Closed-form bounds for a benzenoid C₃₃H₁₉ radical of eight rings in the Hubbard model

The molecule is C₃₃H₁₉, with the SMILES [CH]1C=CC=C2C=CC3=CC=C4C(=CC5=C6C(=CC7=C5C5=CC=CC=C5C=C7)C=CC=C46)C3=C12. Its 33 carbons, numbered in that order, have one π orbital each, and the 40 bonds are 1–2–…–27, 28–29–30–31, 32–33, 1–33, 5–33, 8–32, 11–31, 12–32, 14–19, 15–31, 16–28, 18–27 and 20–25. The Hamiltonian is H = −t Σ hᵢⱼ + U Σ nᵢ↑nᵢ↓, where hᵢⱼ = Σσ (c†ᵢσ cⱼσ + h.c.) hops along a bond. Here t = 1 and U = 2.4, so energies are in units of t.

We bracket E₀, the lowest energy of this finite lattice model with 33 π electrons, from the bond graph and its spectrum. Working figures are rounded, while bounds come from interval arithmetic.

Bounds are rounded outwards (lower ones down, upper ones up), and working figures to the nearest. Gaps and percentages come from the printed bounds.

The graph is bipartite, with the 17 atoms 1, 3, 5, 7, 9, 11, 13, 15, 17, 19, 21, 23, 25, 27, 28, 30 and 32 on one sublattice and 16 on the other, so by Lieb's theorem the ground state has spin 1/2. Its adjacency matrix A has one zero eigenvalue, and the others are ±x, where y = x² solves y¹⁶ − 40y¹⁵ + 719y¹⁴ − … + 7253 = 0. So x = 2.622, 2.442, 2.253, 1.999, 1.796, 1.709, 1.527, 1.395, 1.321, 1.211, 1.149, 1, 0.936, 0.737, 0.607 and 0.587. Dropping the repulsion gives E₀ ≥ −2Σx ≥ −46.583.

Langer and Mattis's bound splits H − 19.8 by spin, into two copies of Tσ + 0.6Σsᵢ(nᵢσ − ½), where Tσ is one spin's hopping and sᵢ = 2nᵢ,−σ − 1 = ±1 is conserved. With s the diagonal matrix of those signs, each is at least −½tr√(A² + 0.36 − 0.6(As + sA)). Changing sign on one sublattice reverses only the last term, so by concavity it can be dropped:
E₀ ≥ 19.8 − tr√(A² + 0.36) ≈ 19.8 − 2(2.690 + 2.515 + 2.332 + 2.087 + 1.894 + 1.811 + 1.641 + 1.519 + 1.451 + 1.351 + 1.296 + 1.166 + 1.112 + 0.950 + 0.853 + 0.839) − 0.6 = −31.814, and the certified bound is E₀ ≥ −31.814.

Counting closed walks avoids the eigenvalues. From tr A² = 80, Jensen's inequality gives E₀ ≥ 19.8 − 33√(80/33 + 0.36) ≥ −35.264. The graph has 40 bonds, 61 two-bond paths, 95 three-bond paths, 14 three-armed stars and eight 6-cycles, so tr A⁴ = 2×40 + 4×61 = 324 and tr A⁶ = 2×40 + 12×61 + 6×95 + 12×14 + 12×8 = 1646. The Gauss rule with these moments of y = x² has nodes at the roots of 2146y² − 14199y + 13352, 1.13507 and 5.48142, with weights 23.21188 and 9.78812. It can only overestimate √(y + 0.36), whose fourth derivative is negative, so E₀ ≥ −32.239, which recovers 88% of the 3.450 that Jensen lost.

For upper bounds, let the two spins fill the negative levels of −A with opposite staggered potentials ±Δ. At Δ = 0.4, with ω = √(x² + Δ²), each eigenvalue ±x contributes −x²/ω to the hopping energy and Δ/ω to the total staggered moment.

x | eigenvalues | ω | x²/ω | Δ/ω
2.622 | 2 | 2.652 | 2.592 | 0.151
2.442 | 2 | 2.475 | 2.409 | 0.162
2.253 | 2 | 2.288 | 2.219 | 0.175
1.999 | 2 | 2.039 | 1.960 | 0.196
1.796 | 2 | 1.840 | 1.753 | 0.217
1.709 | 2 | 1.755 | 1.664 | 0.228
1.527 | 2 | 1.579 | 1.477 | 0.253
1.395 | 2 | 1.451 | 1.341 | 0.276
1.321 | 2 | 1.380 | 1.265 | 0.290
1.211 | 2 | 1.275 | 1.150 | 0.314
1.149 | 2 | 1.217 | 1.085 | 0.329
1.000 | 2 | 1.077 | 0.929 | 0.371
0.936 | 2 | 1.018 | 0.861 | 0.393
0.737 | 2 | 0.839 | 0.647 | 0.477
0.607 | 2 | 0.727 | 0.507 | 0.550
0.587 | 2 | 0.710 | 0.485 | 0.563
0.000 | 1 | 0.400 | 0.000 | 1.000

The hopping energy is −44.688, and the moment per atom is m = 0.3300. Each atom's double occupancy is (1 − mᵢ²)/4, and uneven moments only lower the total, so this spin-density wave's repulsion is at most 19.8(1 − m²) ≈ 17.644, and E₀ ≤ −27.043. A self-consistent unrestricted determinant reaches −27.099, with |n↑ − n↓| = 0.49 (17), 0.45 (13), 0.41 (28), 0.40 (30), 0.38 (9, 27), 0.37 (26), 0.35 (6, 7, 10), 0.34 (21, 24), 0.33 (4, 29), 0.32 (1, 19), 0.31 (22, 23), 0.29 (2, 3), 0.28 (11, 32), 0.27 (14, 31), 0.26 (12, 16, 18), 0.25 (15), 0.24 (8, 20, 25), 0.23 (33) and 0.22 (5) on the atoms in brackets.

A product of singlets puts the six-electron ground state on the hexagons {1, 2, 3, 4, 5, 33}, {8, 9, 10, 11, 12, 32}, {14, 15, 16, 17, 18, 19} and {20, 21, 22, 23, 24, 25} (at most −4.9928 each) and the two-electron one on 6–7, 26–27, 28–29 and 30–31 (1.2 − √5.44 = −1.1324 each), and leaves one electron on atom 13. The other 12 bonds average to zero, so E₀ ≤ −24.500.

With the unrestricted determinant, −31.814 ≤ E₀ ≤ −27.099, a gap of 17% of that state's binding energy from separate atoms. Redoing the closed-form constructions at other U gives:

U | E₀ ≥ | ≤ spin-density wave | ≤ product of singlets | gap to the best of these
0.5 | −42.792 | −42.460 | −36.163 | 0.78%
1 | −39.409 | −38.340 | −32.650 | 2.8%
2 | −33.735 | −30.156 | −26.581 | 12%
4 | −25.658 | −18.308 | −17.988 | 40%
8 | −16.720 | −9.758 | −10.080 | 66%
16 | −9.450 | −4.968 | −5.226 | 81%